Two electrons in a row of four wells, in one dimension

Two electrons (ħ = m = 1) move in the continuum on the whole line, in the potential v(x) = −4 exp(−(x + 3.25)²/0.5625) − 5 exp(−(x + 1.25)²/0.5625) − 4 exp(−(x − 0.75)²/0.5625) − 5 exp(−(x − 3.25)²/0.5625). They have the softened Coulomb repulsion w(r) = 0.5/√(r² + 0.25). E is the lowest singlet, and E′ the lowest triplet.

Bounds, including those on v, orbital energies and Onsager's cost, are rounded outwards (lower ones down, upper ones up). Tabulated gaps come from the printed numbers.

Cutting the line at ±7 with Neumann conditions can only lower E, and v ≥ −0.001 outside. With one or two electrons out there, their repulsion dropped and the rest bounded as below, the energy is at least −3.356 − 0.001 = −3.357 or −2 × 0.001 = −0.002. So a lower bound for |x| < 7 holds on the whole line, up to −3.357.

Inside the cuts, orbitals 1 to 3 have energies of at least −3.356, −3.234, −2.545. Dropping w gives E ≥ −2 × 3.356 = −6.712.

Onsager: w is positive definite, so the two electrons with countercharges 0.2, 0.8, 0.2 and 0.6 at −3.25, −1.25, 0.75 and 3.25 have energy ≥ 0, self-terms included. In place of their repulsion, v gains 0.2w(|x + 3.25|) + 0.8w(|x + 1.25|) + 0.2w(|x − 0.75|) + 0.6w(|x − 3.25|), at a cost of ½(2 + 0.2² + 0.8² + 0.2² + 0.6²)w(0) + 0.32w(2) + 0.12w(2.5) + 0.04w(4) + 0.48w(4.5) + 0.12w(6.5) ≤ 1.709. The new levels inside the cuts give E ≥ −2 × 2.596 − 1.709 = −6.901, worse than dropping w.

A preliminary trial state gives E ≤ −6.47. Bazley's inequality w ≥ P[P(w + c)⁻¹P]⁻¹P − c holds for any projection P and shift c > 0. If P keeps the orbital products with energy under the cutoff −6.47 + c, all others stay at or above −6.47, and a finite matrix gives the bound. For the orbitals (1,1) alone, ⟨w⟩ ≈ 0.682 would become 1/0.8885 − 0.5 ≈ 0.625 at c = 0.5. The cutoff −5.97 keeps (1,1), (1,2) and (2,2), where 1/(w + 0.5) ≈ [[0.889, −0.044, −0.003], [−0.044, 1.624, 0.044], [−0.003, 0.044, 0.831]]. From unrounded entries and orbital energies, H becomes [[−6.084, 0.030, 0.002], [0.030, −6.472, −0.033], [0.002, −0.033, −5.762]], which gives −6.476. The final trial state's main configurations in the first eight orbitals have these uncertified weights.
orbitals | energy | in that matrix's lowest state | in the final trial state
(1,2) | −3.356 − 3.234 = −6.590 | 0.9919 | 0.9914
(1,1) | −2 × 3.356 = −6.712 | 0.0060 | 0.0059
(2,2) | −2 × 3.234 = −6.468 | 0.0021 | 0.0021
(2,3) | −3.234 − 2.545 = −5.779 | left out | 0.0004
all others | – | under 0.0005 | 0.0002

Rayleigh–Ritz with walls at ±7 gives upper bounds, and gaps are relative to w's effect, 0.237.
c | cutoff | Neumann states | lower | upper | gap | time
0.5 | −5.97 | 3 | −6.47552 | −6.47461 | 0.38% | 30 ms
3 | −3.47 | 14 | −6.475161 | −6.475142 | 0.0080% | 40 ms
5 | −1.47 | 39 | −6.4751570 | −6.4751524 | 0.0019% | 30 ms
So −6.4751570 ≤ E ≤ −6.4751524. Even without w, the enclosures of the orbital energies would leave a gap of 1.8×10⁻⁶. The trial state has ⟨w⟩ ≈ 0.114 and largest natural occupations 1.044, 0.956, under 0.001, under 0.001, with 0.05, 0.91, 0.05 and 0.99 electrons nearest to x = −3.25, −1.25, 0.75 and 3.25.

The same method encloses the other state.
state | bound without w (inside the cuts) | main orbitals and weight | lower | upper | minus E
lowest triplet | −6.590 | (1,2), over 99% | −6.4749625 | −6.4749587 | [0.0001899, 0.0001983]

Other repulsions give:
w | E | E′ − E
0.05/√(r² + 0.25) | [−6.64279, −6.64277] | [0.06525, 0.06529]
0.125/√(r² + 0.25) | [−6.56308, −6.56307] | [0.00270, 0.00272]
0.25/√(r² + 0.25) | [−6.53233, −6.53232] | [0.00048, 0.00050]
0.75/√(r² + 0.25) | [−6.41842, −6.41841] | [0.00010, 0.00012]